Bounds from closed walks for the Hubbard model on the honeycomb lattice at n = 1

Spin-½ electrons move on an infinite two-dimensional lattice with sites A and B in each cell. Each cell's bonds, with the far end's cell offset in brackets, are A–B, B–A(1,0), B–A(0,1). Each site has three bonds.

  H = −Σ_bonds t T_ij + Σ_sites U d_i,

with T_ij = Σ_σ (c†_iσ c_jσ + h.c.), n_i = n_i↑ + n_i↓ and d_i = n_i↑ n_i↓. Here t = 1 and U = 2. There is n = 1 electron per site, and e is the ground-state energy per site. What do closed walks prove about e and ⟨d⟩?

Bounds are rounded outwards (lower ones down, upper ones up). Gaps come from the printed bounds.

The Langer–Mattis bound. The lattice is bipartite, with A on one side and B on the other, so averaging over particle–hole conjugation makes every ⟨n_iσ⟩ = ½. Then b_iσ = (2n_i,−σ − 1)c_iσ has {b, b†} = 1 and ⟨{c, b†}⟩ = 0, so c and b obey Pauli's principle as two orbitals would. Since d = (c†b + b†c)/4 + n_σ/2, H is quadratic in them apart from U/4 per site, and a level ε of the hopping matrix gives the block [[ε, 0.25], [0.25, 0]] for each spin. Filling the negative levels gives
  e ≥ 0.5 − avg √(ε² + 0.25),
where avg is the mean over that matrix's spectrum. The Fermi sea in a staggered magnetic field ±Δ has ⟨d_i⟩ = ¼ − m_i², m_i being its staggered shift of ⟨n_i↑⟩. With |U|m² ≥ 2Δm − Δ²/|U|,
  e ≤ 0.5 + Δ²/2 − avg √(ε² + Δ²).

At wave vector k the levels solve ε² − 3 − 2 cos k₁ − 2 cos k₂ − 2 cos(k₁ − k₂) = 0. Let w count the walks of j steps to each site. Then Σw², averaged over the start, is M_2j = avg ε^2j.
  From A (and likewise B), by j:
    1: 1 on B(−1,0), B(0,−1), B. Σw² = 3.
    2: 3 on A; 1 on A(−1,0), A(−1,1), A(0,−1), A(0,1), A(1,−1), A(1,0). Σw² = 15.
    3: 5 on B(−1,0), B(0,−1), B; 2 on B(−1,−1), B(−1,1), B(1,−1); 1 on B(−2,0), B(−2,1), B(0,−2), B(0,1), B(1,−2), B(1,0). Σw² = 93.
    4: 15 on A; 8 on A(−1,0), A(−1,1), A(0,−1), A(0,1), A(1,−1), A(1,0); 2 on A(−2,1), A(−1,−1), A(−1,2), A(1,−2), A(1,1), A(2,−1); 1 on A(−2,0), A(−2,2), A(0,−2), A(0,2), A(2,−2), A(2,0). Σw² = 639.
    5: 31 on 3 sites; 18 on 3 sites; 11 on 6 sites; 3 on 6 sites; 2 on 3 sites; 1 on 6 sites. Σw² = 4653.
    6: 93 on A; 60 on 6 sites; 24 on 6 sites; 15 on 6 sites; 3 on 12 sites; 1 on 6 sites. Σw² = 35169.
So M_2 = 3, M_4 = 15, M_6 = 93, M_8 = 639, M_10 = 4653 and M_12 = 35169.

In x = ε², the square root has negative even derivatives and positive odd ones. So Gauss's quadrature overestimates its mean, and Radau's, with an extra node at x = 0, underestimates it.
  One Gauss node, at M_2: e ≥ 0.5 − √(3 + 0.25) ≥ −1.3028.
  One Radau node, at M_4/M_2 = 5 with weight M_2²/M_4 = 0.6, and Δ = 0.5: 0.5 + 0.125 − (0.4) × 0.5 − (0.6)√(5 + 0.25) gives e ≤ −0.9497.
More nodes are zeros of the orthogonal polynomials P_(j+1) = εP_j − a_j P_(j−1), with a_j = 3, 2, 3, 5/3, 44/15, 393/220. Each sum is of weight × square root, and its bound is certified from unrounded values.
  Gauss, to M_6: x² − 8x + 9 = 0 at 1.35425 and 6.64575; 0.68898 × 1.26659 + 0.31102 × 2.62598 ≈ 1.68939, so e ≥ −1.1894.
  Radau, to M_8, Δ = 0.35: 3x² − 29x + 52 = 0 at 2.37818 and 7.28849; 0.19231 × 0.35000 + 0.58792 × 1.58135 + 0.21977 × 2.72231 ≈ 1.59530, so e ≤ −1.0340.
  Gauss, to M_10: 5x³ − 63x² + 204x − 132 = 0 at 0.85976, 3.93308 and 7.80715; 0.49109 × 1.05345 + 0.36018 × 2.04526 + 0.14873 × 2.83851 ≈ 1.67617, so e ≥ −1.1762.
  Radau, to M_12, Δ = 0.24: 44x³ − 633x² + 2555x − 2524 = 0 at 1.46616, 4.84523 and 8.07498; 0.10381 × 0.24000 + 0.50615 × 1.23441 + 0.27609 × 2.21423 + 0.11395 × 2.85177 ≈ 1.58600, so e ≤ −1.0572.
Walks of 16 steps give −1.1732 ≤ e ≤ −1.0655, and of 24 steps give −1.1719 ≤ e ≤ −1.0709, and of 32 steps give −1.1717 ≤ e ≤ −1.0727, in <0.1 s. By Radau's rule the lower formula is at most −1.1715.

Anderson's bound instead spreads one cell of H − μN over equivalent terms of an operator h on the sites A01 B01 A02 B10 A11 B11, numbered from 1, and takes its lowest level over all particle numbers. Sites are named by position, so B10 is site B of cell (1,0). The best weights, at μ = 1, round to
  h = −1.99(T_12 + T_23 + T_45 + T_56)/4 − 1.01 T_25 + 4(d_2 + d_5)/2 − 2(n_2 + n_5)/2.
With 0, 1, 2, … electrons the lowest levels are about 0.00, −2.23, −3.86, −4.24, −4.584, −4.584, −4.584, −4.584, −4.584, −4.24, −3.86, −2.23, 0.00. The proved minimum gives e ≥ [−4.5836 + 1 × 2]/2 = −1.2918.
Below, U varies, and the best bounds' gap is relative to |upper bound|.
U | Langer–Mattis | cluster | upper bound | gap
0.5 | −1.4570 | −1.6109 | −1.4469 | 0.70%
1 | −1.3510 | −1.4971 | −1.3220 | 2.2%
2 | −1.1717 | −1.2918 | −1.0727 | 9.2%
4 | −0.9101 | −0.9617 | −0.6739 | 35%
8 | −0.6081 | −0.5579 | −0.3637 | 53%
The cluster is better at U = 8. At large U the two formulas tend to −6/|U| and −3/|U|.

Thus, at U = 2, −1.1717 ≤ e ≤ −1.0727. The lower bound comes from walks of 32 steps, by a separate certificate that is not shown. Since e is concave in U with slope ⟨d⟩, the chord to U = 8 gives ⟨d⟩ ≥ (−0.5579 + 1.0727)/6 ≥ 0.085, and that to U = 0 gives ⟨d⟩ ≤ (−1.0727 + 1.5755)/2 ≤ 0.252, no better than the obvious ¼. The bound −1.5755 at U = 0 is from the same Gauss rule. Uncertified, the lower formula's slope is 0.160, and a mean-field state with about the energy of the upper bound has 0.250.